Exactly solvable pieces for the spin-3/2 Heisenberg model on a bond-depleted body-centred cubic lattice, J = (1, 1/4)

Spins 3/2 sit on an infinite body-centred cubic lattice with 1/2 of its bonds removed. Its 3D cell has four sites (A1, A2, B1, B2), and B1(1,1,1) is B1 shifted by (1,1,1) cells. Each cell's eight bonds form two symmetry classes:
class 1, J₁ = 1: A1–B1, A1–B1(1,1,1), A2–B2, A2–B2(0,−1,0) (making chains)
class 2, J₂ = 1/4: A1–A2, A1–A2(0,1,0), A1–A2(0,0,−1), A1–A2(1,1,0) (making a connected net)
H = Σ J Sᵢ·Sⱼ counts each bond once, with ħ = 1. Bound the ground-state energy per site, e.

Decimal bounds are rounded outwards (lower ones down, upper ones up). Gaps and percentages come from the printed numbers.

Let cₖ be the mean of ⟨S·S⟩ over class k. The classes have 1 and 1 bonds per site, so e = c₁ + (1/4)c₂. An operator inequality on a small piece, averaged over its symmetry copies, constrains c₁ and c₂ in any state. Minimizing e under such constraints gives a lower bound. A piece's sites are numbered as listed, and a sum of spins shares its letter with its quantum number.

Single bonds allow −15/4 ≤ c₁, c₂ ≤ 9/4, so e ≥ −75/16, with the optimum c = (−15/4, −15/4).

Stars.
(a) On the two-arm star {A1, B1, B1(1,1,1)}, K = S₂+S₃ and T = S₁+K give S₁·K = (1/2)T(T+1) − (1/2)K(K+1) − 15/8, with minimum −6 at (K, T) = (3, 3/2) (next −9/2 at (2, 1/2), then −7/2 at (3, 5/2)). Its two bonds of class 1 give 2c₁ ≥ −6, which the last optimum's −15/2 violates.
(b) On the three-arm star {A1, A2, B1, B1(1,1,1)}, K = S₂+S₃+S₄ and T = S₁+K give S₁·K = (1/2)T(T+1) − (1/2)K(K+1) − 15/8, with minimum −33/4 at (K, T) = (9/2, 3) (next −27/4 at (7/2, 2), then −21/4 at (5/2, 1)). Its bonds 1–3, 1–4 (class 1) and 1–2 (class 2) give 2c₁ + c₂ ≥ −33/4, which the last optimum's −45/4 violates.
By (a) and (b), e = (1/4)(2c₁) + (1/4)(2c₁ + c₂) ≥ −3/2 − 33/16 = −57/16, now at c = (−3, −9/4).

Complete multipartite pieces.
(c) On the square {A1, B2, A2, A2(0,1,0)} (opposite corners first), K = S₁+S₂, L = S₃+S₄ and T = K+L give K·L = (1/2)T(T+1) − (1/2)L(L+1) − (1/2)K(K+1), with minimum −12 at (K, L, T) = (3, 3, 0) (next −11 at (3, 3, 1)). Its bonds 2–3, 2–4 (class 1) and 1–3, 1–4 (class 2) give 2c₁ + 2c₂ ≥ −12, which the last optimum's −21/2 satisfies.
They gain nothing, as c = (−3, −9/4) still satisfies the one inequality kept for these pieces.

Trial states give upper bounds.
Put A2 and B1 down and A1 and B2 up in every cell. Then 4 of 4 and 4 of 4 bonds are antiparallel, so c = (−9/4, −9/4) and e ≤ −45/16 = −2.8125.
On each antiparallel bond of class 1, with i up and j down, now apply exp(−2iθ SˣᵢSʸⱼ), and write s = sin θ, u = cos θ. These gates commute, and a partner of spin S shortens a site's mean spin by u^(2S). Summing 2S over a site's partners gives m = 6. With g = uᵐ⁻¹, a gated bond's ⟨S·S⟩ is multiplied by gᵢgⱼ + s(gᵢ + gⱼ), and any other's by u^(2S) for each partner that its ends don't share:
  c₁ = −(9/4)u¹⁰ − (9/2)su⁵
  c₂ = −(9/4)u¹²
At s = 0.14, c ≈ (−2.63756, −1.99803) and e ≤ −3.1370.

Each row keeps the pieces above it, except in the last column. Gaps run from the exact fractions above to the −3.1370 of the gated state, relative to its magnitude.
pieces added | inequalities kept for these pieces (the strongest for each left side) | e ≥ | gap | e ≥ from these and single bonds
single bonds | 4 | −4.6875 | 49% | −4.6875
stars | 6 | −3.5625 | 14% | −3.5625
complete multipartite pieces | 1 | −3.5625 | 14% | −4.3125
The last column also rests on:
  for complete multipartite pieces, e = (3/4)c₁ + (1/8)(2c₁ + 2c₂) ≥ −45/16 − 3/2 = −69/16
Of the inequalities kept in all rows together, four aren't printed above, as no bound in the table needs them.

So −3.5625 ≤ e ≤ −3.1370. The gated state leaves slack 0.7249 in (a) and 0.9769 in (b). Multiplied by 1/4 and 1/4, that is 43% and 57% of the gap of 0.4255. With e ≤ −3.1370, the inequalities above force −3.000 ≤ c₁ ≤ −2.199; c₂ ≤ −0.548.